Ising model on the triangular lattice, with J₁, J₂, J₃, J₄ and J₆

The infinite triangular lattice consists of the integer points (x, y), with metric R² = x² + xy + y². Each site has a spin σ = ±1, and H = Σ J σᵢσⱼ, counting each pair once, with couplings labelled by symmetry class.

class | R² | example | pairs per site
1 | 1 | (0,0) to (1,0) | 3
2 | 3 | (0,0) to (1,1) | 3
3 | 4 | (0,0) to (2,0) | 3
4 | 7 | (0,0) to (2,1) | 6
6 | 12 | (0,0) to (2,2) | 3

Bound the ground-state energy per site, E₀, for (J₁, J₂, J₃, J₄, J₆) = (−5, 1, −1, 1, 1), (3, −1, 1, −1, 1), (5, −1, −2, −1, 1) and (3, 1, 1, 1, −1).

With spatial averages C = ⟨σᵢσⱼ⟩, the energy per site is E = 3J₁C₁ + 3J₂C₂ + 3J₃C₃ + 6J₄C₄ + 3J₆C₆. An inequality that holds in every state of a small cluster can be averaged over all the cluster's symmetry images. That makes it a linear constraint on these moments in any configuration, periodic or not. Below, a, b, c, … are the values on a cluster's sites, in order, and brackets give the classes of their pairs. Each step adds a constraint that the last optimum violates, and minimizes E again. The steps were picked from a wider search, with the final certificate known.

For (−5, 1, −1, 1, 1), E = −15C₁ + 3C₂ − 3C₃ + 6C₄ + 3C₆. Term by term, E ≥ −30 at the moments (C₁, C₂, C₃, C₄, C₆) = (1, −1, 1, −1, −1).
On the triangle a (0,0), b (1,0), c (1,1) [ab, bc in class 1; ac in 2], ⟨(a−b+c)²⟩ = 3 − 4C₁ + 2C₂ ≥ 1, as the sum is odd, so L₁ = 1 − 2C₁ + C₂ ≥ 0. It was −2 at the last optimum; now linear programming gives E ≥ −24 at (1, 1, 1, −1, −1).
On the triangle a (0,0), b (1,0), c (2,1) [ab in 1; bc in 2; ac in 4], (a−b+c)² ≥ 1 gives L₂ = 1 − C₁ − C₂ + C₄ ≥ 0. It was −2; now E ≥ −18 at (1/3, −1/3, 1, −1, −1).
On (0,0), (0,1), (2,1) [ab in 1; bc in 3; ac in 4], (a−b+c)² ≥ 1 gives L₃ = 1 − C₁ − C₃ + C₄ ≥ 0. It was −4/3; now E ≥ −14 at (1/3, −1/3, −1/3, −1, −1).
On (2,−2), (−2,0), (0,2) [all pairs in class 6], (a+b+c)² ≥ 1 gives L₄ = 1 + 3C₆ ≥ 0. It was −2; now E ≥ −12 at (1/3, −1/3, −1/3, −1, −1/3).
On (3,0), (0,1), (1,3) [all pairs in class 4], (a+b+c)² ≥ 1 gives L₅ = 1 + 3C₄ ≥ 0. It was −2; now E ≥ −34/3 at (5/9, 1/9, 1/9, −1/3, −1/3).
The certificate is E + 34/3 = 5L₁ + 2L₂ + 3L₃ + L₄ + (1/3)L₅, in which no term is negative. From above, a search of periodic cells suggests σ = −1 only where y ≡ 0, 1, 2 mod 6 (6-site cell). Per cell 4 of 18, 8 of 18, 8 of 18, 24 of 36 and 12 of 18 pairs are antiparallel, which matches the optimum, so E₀ = −34/3.
Relative to the ordering energy (a uniformly random configuration’s energy minus this one’s), 34/3, the gap went 165%, 112%, 59%, 24%, 5.9%, 0, and dropping one constraint reopens it to 76% (L₁), 24% (L₂), 24% (L₃), 18% (L₄) or 5.9% (L₅). For general couplings the multipliers are J₂ + J₃ − J₁ on L₁, J₃ − J₁ − 2J₂ on L₂, −3J₃ on L₃, J₆ on L₄ and (J₁ + 2J₂ + 2J₃ + 6J₄)/3 on L₅. Varying J₃ alone, the proof holds for −3/2 ≤ J₃ ≤ 0. Below −3/2 the structure is beaten by σ = −1 only where y ≡ 0, 1, 2, 3 mod 8 (8-site cell), with moments (2/3, 1/3, 1/3, 0, −1/3).

For (3, −1, 1, −1, 1), E = 9C₁ − 3C₂ + 3C₃ − 6C₄ + 3C₆. With L₁ to L₅, E ≥ −22 at (−1, 1, −1, 1, −1/3).
On (1,−2), (3,0), (0,1) [ac, bc in 4; ab in 6], (a+b−c)² ≥ 1 gives L₆ = 1 − 2C₄ + C₆ ≥ 0. It was −4/3; now E ≥ −18 at (−1, 1, −1, 1, 1).
On (0,0), (1,0), (0,1) [all pairs in class 1], (a+b+c)² ≥ 1 gives L₇ = 1 + 3C₁ ≥ 0. It was −2; now E ≥ −12 at (−1/3, 1, −1, 1, 1).
On (0,0), (2,0), (0,2) [all pairs in class 3], (a+b+c)² ≥ 1 gives L₈ = 1 + 3C₃ ≥ 0. It was −2; now E ≥ −10 at (−1/3, 1, −1/3, 1, 1).
On the sites of L₂, (a+b−c)² ≥ 1 gives L₉ = 1 + C₁ − C₂ − C₄ ≥ 0. It was −4/3; now E ≥ −8 at (−1/3, 1/3, −1/3, 1/3, −1/3).
The certificate is E + 8 = (1/2)L₄ + (3/2)L₆ + 2L₇ + L₈ + 3L₉. Take σ = −1 only where x − y ≡ 0, 1 mod 4 (4-site cell). Per cell 8 of 12, 4 of 12, 8 of 12, 8 of 24 and 8 of 12 pairs are antiparallel, which matches the optimum, so E₀ = −8.
Relative to the ordering energy, 8, the gap went 175%, 125%, 50%, 25%, 0, and dropping one constraint reopens it to 13% (L₄), 25% (L₆), 50% (L₇), 25% (L₈) or 25% (L₉). The simpler choice of σ = −1 only where x − y ≡ 0 mod 3 (3-site √3×√3 cell) has moments (−1/3, 1, −1/3, −1/3, 1), so the certificate's nonzero terms are L₄ = 4 and L₆ = 8/3, and it lies (1/2)·4 + (3/2)·(8/3) = 6 above the lower bound.

For (5, −1, −2, −1, 1), E = 15C₁ − 3C₂ − 6C₃ − 6C₄ + 3C₆. With L₁ to L₉, E ≥ −15 at (−1/3, 1/3, 1, 1/3, −1/3).
On (−2,0), (0,0), (0,2) [ab, bc in 3; ac in 6], (a−b+c)² ≥ 1 gives L₁₀ = 1 − 2C₃ + C₆ ≥ 0. It was −4/3; now E ≥ −13 at (−1/3, −1/3, 1, 1, 1).
On (0,0), (2,1), (1,2) [bc in 1; ab, ac in 4], (b+c−a)² ≥ 1 gives L₁₁ = 1 + C₁ − 2C₄ ≥ 0. It was −4/3; now E ≥ −11 at (−1/3, 1/3, 1, 1/3, 1).
On (0,0), (2,0), (0,1) [ac in 1; bc in 2; ab in 3], (a−b+c)² ≥ 1 gives L₁₂ = 1 + C₁ − C₂ − C₃ ≥ 0. It was −2/3, but (−1/3, 1/3, 1/3, 1/3, −1/3) still reaches −11.
On a (0,0), b (1,0), c (0,1), d (2,1), e (1,2) [ab, ac, bc, de in 1; bd, ce in 2; be, cd in 3; ad, ae in 4], ⟨(a+b+c−d−e)²⟩ = 5 + 8C₁ − 4C₂ − 4C₃ − 4C₄ ≥ 1, so L₁₃ = 1 + 2C₁ − C₂ − C₃ − C₄ ≥ 0. It was −2/3; now E ≥ −9 at (−1/3, −1/3, 1/3, 1/3, −1/3).
On a (0,−1), b (1,0), c (2,0), d (0,1), e (1,1) [bc, bd, be, ce, de in 1; ab, cd in 2; ad in 3; ac, ae in 4], ⟨(b+c+d+e−a)²⟩ = 5 + 10C₁ − 2C₃ − 4C₄ ≥ 1, so L₁₄ = 2 + 5C₁ − C₃ − 2C₄ ≥ 0. It was −2/3; now E ≥ −8 at (−1/3, 0, 1/3, 0, −1/3).
The certificate is E + 8 = (3/4)L₄ + (1/2)L₇ + (3/4)L₁₀ + 3L₁₃ + (3/2)L₁₄. Take σ = −1 only where 3x − y ≡ 0, 1, 3, 6 mod 8 (8-site cell). Per cell 16 of 24, 12 of 24, 8 of 24, 24 of 48 and 16 of 24 pairs are antiparallel, which matches the optimum, so E₀ = −8.
Relative to the ordering energy, 8, the gap went 88%, 63%, 38%, 38%, 13%, 0, and dropping one constraint reopens it to 13% (L₄), 2.5% (L₇), 13% (L₁₀), 18% (L₁₃) or 13% (L₁₄). As C₄ = −(1/12)L₄ + (5/6)L₇ + (1/4)L₁₀ − (1/2)L₁₄, any configuration within ε of E₀ has −(1/3)ε ≤ C₄ ≤ (5/3)ε.

For (3, 1, 1, 1, −1), E = 9C₁ + 3C₂ + 3C₃ + 6C₄ − 3C₆. With L₁ to L₁₄, E ≥ −12 at (−1/3, −1, −1/3, −1/3, 1).
On (2,0), (0,1), (1,2) [all pairs in class 2], (a+b+c)² ≥ 1 gives L₁₅ = 1 + 3C₂ ≥ 0. It was −2; now E ≥ −10 at (−1/3, −1/3, −1/3, −1/3, 1).
On a (0,0), b (1,0), c (2,0), d (0,1), e (1,1) [ab, ad, bc, bd, be, ce, de in 1; ae, cd in 2; ac in 3], ⟨(a+b+c+d+e)²⟩ = 5 + 14C₁ + 4C₂ + 2C₃ ≥ 1, so L₁₆ = 2 + 7C₁ + 2C₂ + C₃ ≥ 0. It was −4/3; now E ≥ −58/7 at (−1/7, −1/3, −1/3, −1/3, 1).
On a (2,0), b (3,0), c (0,1), d (0,2), e (1,3) [ab, cd in 1; ac, de in 2; ad in 3; ae, bc, bd, be, ce in 4], ⟨(a+b+c+d+e)²⟩ = 5 + 4C₁ + 4C₂ + 2C₃ + 10C₄ ≥ 1, so L₁₇ = 2 + 2C₁ + 2C₂ + C₃ + 5C₄ ≥ 0. It was −20/21; now E ≥ −8 at (−1/3, 1/3, −1/3, −1/3, 1).
On a (0,0), b (1,0), c (2,0), d (0,1), e (1,1), f (2,1), g (1,2) [ab, ad, bc, bd, be, ce, cf, de, ef, eg, fg in 1; ae, bf, cd, cg, dg in 2; ac, bg, df in 3; af, ag in 4], ⟨(a+b+c+d+e+f+g)²⟩ = 7 + 22C₁ + 10C₂ + 6C₃ + 4C₄ ≥ 1, so L₁₈ = 3 + 11C₁ + 5C₂ + 3C₃ + 2C₄ ≥ 0. It was −2/3; now E ≥ −38/5 at (−1/3, 7/15, −1/3, −1/3, 1).
On a (2,−1), b (0,0), c (1,0), d (2,0), e (−1,1), f (0,1), g (1,1), k (0,2), l (1,2) [ac, ad, bc, be, bf, cd, cf, cg, dg, ef, fg, fk, gk, gl, kl in 1; ab, ag, bg, ce, ck, df, dl, ek, fl in 2; af, bd, bk, cl, dk, eg in 3; ae, ak, al, bl, de, el in 4], ⟨(a+b+c+d+e+f+g+k+l)²⟩ = 9 + 30C₁ + 18C₂ + 12C₃ + 12C₄ ≥ 1, so L₁₉ = 4 + 15C₁ + 9C₂ + 6C₃ + 6C₄ ≥ 0. It was −4/5; now E ≥ −22/3 at (−1/3, 5/9, −1/3, −1/3, 1).
The certificate is E + 22/3 = (4/3)L₅ + (4/3)L₇ + (1/3)L₈ + (1/3)L₁₉ + 3(1 − C₆). Take σ = −1 only where x − y ≡ 0, 1, 3 mod 6 (6-site cell). Per cell 12 of 18, 4 of 18, 12 of 18, 24 of 36 and 0 of 18 pairs are antiparallel, which matches the optimum, so E₀ = −22/3.
Relative to the ordering energy, 22/3, the gap went 64%, 36%, 13%, 9.1%, 3.6%, 0, and dropping one constraint reopens it to 6.6% (L₅), 6.6% (L₇), 9.1% (L₈) or 3.6% (L₁₉). For general couplings the multipliers are (6J₄ − 2J₂)/3 on L₅, (3J₁ − 5J₂)/3 on L₇, (3J₃ − 2J₂)/3 on L₈, J₂/3 on L₁₉ and −3J₆ on (1 − C₆). Varying J₃ alone, the proof holds for J₃ ≥ 2/3. Below 2/3 the structure is beaten by σ = −1 only where y ≡ 0 mod 2 (2-site cell), with moments (−1/3, −1/3, 1, −1/3, 1).

The searches whose results were kept took 1 s.